A moment hierarchy for Fe₂₂ as a sawtooth ring of 11 triangles

Sites 1, 3, 5, 7, 9, 11, 13, 15, 17, 19, 21 are Fe³⁺ (s = 5/2); sites 2, 4, 6, 8, 10, 12, 14, 16, 18, 20, 22 are Fe²⁺ (s = 2). H = Σ J Sᵢ·Sⱼ over 33 bonds (model values, cm⁻¹):
J = 50 on 1–3, 1–21, 3–5, 5–7, 7–9, 9–11, 11–13, 13–15, 15–17, 17–19, 19–21
J = 10 on the path 1–2–…–22, 1–22
It has 1.8×10¹⁶ states and 22 site symmetries. Enclose its ground-state energy E₀.

Bounds are rounded outwards (lower ones down, upper ones up). Gaps and percentages come from the printed bounds.

Luttinger–Tisza. As a matrix, J + diag(μ) ⪰ 0 for μ = 98.4 on {1,3,5,7,9,11,13,15,17,19,21} and 3.5 on {2,4,6,8,10,12,14,16,18,20,22}. Then H + ½Σ μSᵢ² is a sum of squares, and E₀ ≥ −½Σ μ s(s+1) = −½(11×98.4×8.75 + 11×3.5×6) ≥ −4851.0. With s² instead, unentangled states have ⟨H⟩ ≥ −3459.5.

Or split H into solvable pieces and their symmetry images, and add up the minima. S(A) sums the spins on the sites A:
  20 S₁·S(3,21) ≥ −20×(5/2)×(5 + 1) = −300 [11 images]
  5 S(1,2,3)² ≥ 0 [11 images]
Pairs in several pieces get their full J: 2×20 + 10 = 50 on 1–3 (and pairs equivalent by symmetry). Subtract the squares' s(s+1) terms, 110×8.75 + 55×6 = 1292.5. So E₀ ≥ −11×300 − 1292.5 = −4592.5. Luttinger–Tisza's optimum would make 20 S₁·S(3,21) ≈ −336, below its minimum.

Matrix-product states of spin 5/2 keeping 10, 30, 100 and 300 multiplets (51 s) certify E₀ ≤ −3818.4, −3911.4, −3948.1 and −3969.4. From below, minimize ⟨H⟩ over moments that obey ⟨O†O⟩ ≥ 0 for O in a growing span of operators, and two commutator conditions that any ground state meets. Quadratics are Sᵢ·Sⱼ, Sᵢ×Sⱼ and the symmetric traceless tensors SᵢᵃSⱼᵇ (also with i = j). Gaps are relative to the best trial energy, −3969.4:
  the identity and the 22 spins, which is Luttinger–Tisza with the best μ (16 moments, <0.1 s): E₀ ≥ −4844.5, gap 22%
  + quadratics on the 33 bonds (147 moments, 0.1 s): E₀ ≥ −4049.1, gap 2.0%
  + quadratics on 77 pairs within distance 2 (460 moments, 0.4 s): E₀ ≥ −4039.5, gap 1.8%
  + quadratics on all 231 pairs (1322 moments, 8 s): E₀ ≥ −4018.3, gap 1.2%
  + ⟨[H, Sᵢ·Sⱼ×Sₖ]⟩ = 0 (1322 moments, 13 s): E₀ ≥ −4013.1, gap 1.1%
  + ⟨[O†, [H, O]]⟩ ≥ 0 (1322 moments, 32 s): E₀ ≥ −4009.1, gap 1.0%
  + Sᵢ(Sⱼ·Sₖ) and Sᵢ·Sⱼ×Sₖ on connected sites (2702 moments, 52 s): E₀ ≥ −3991.1, gap 0.55%
So −181.42 ≤ E₀/22 ≤ −180.42. Entanglement gains at least −3459.5 + 3969.4 = 509.9 cm⁻¹, and the enclosure's width, 21.7, is 4.3% of that.

The quadratics gain 826.2 in reaching −4018.3. That bound falls to −4079.1 (7% of the gain lost) without Sᵢ·Sⱼ, falls to −4629.2 (74% of the gain lost) without Sᵢ×Sⱼ and falls to −4018.8 (under 1% of the gain lost) without the tensors.

Uncertified mean ⟨Sᵢ·Sⱼ⟩ in the last relaxation (trial state in brackets), for 165 of the 231 pairs:
  distance 1: −0.72 (−0.67) on 22 pairs like 1–2, −6.97 (−6.95) on 11 pairs like 1–3
  distance 2: 1.72 (1.62) on 22 pairs like 1–4, 4.88 (4.84) on 11 pairs like 1–5, −4.08 (−3.49) on 11 pairs like 2–4
  distance 3: −2.59 (−2.46) on 22 pairs like 1–6, −3.60 (−3.55) on 11 pairs like 1–7
  distance 4: 3.27 (3.08) on 22 pairs like 1–8
  distance 5: −3.70 (−3.50) on 22 pairs like 1–10
  distance 6: 3.84 (3.62) on 11 pairs like 1–12
The pieces' gap of 16% arises as the trial state's unrounded correlations give 20 S₁·S(3,21) ≈ −278 against −300 and 5 S(1,2,3)² ≈ 35 against 0.

With ⟨H⟩ at most the trial energy, quadratics and commutators certify that in any ground state ⟨Sᵢ·Sⱼ⟩, averaged over the 22 pairs like 1–2, is in [−1.12, −0.38], out of [−7, 5]. Likewise S(S+1) ≤ 415.3, so the total spin is at most 39/2.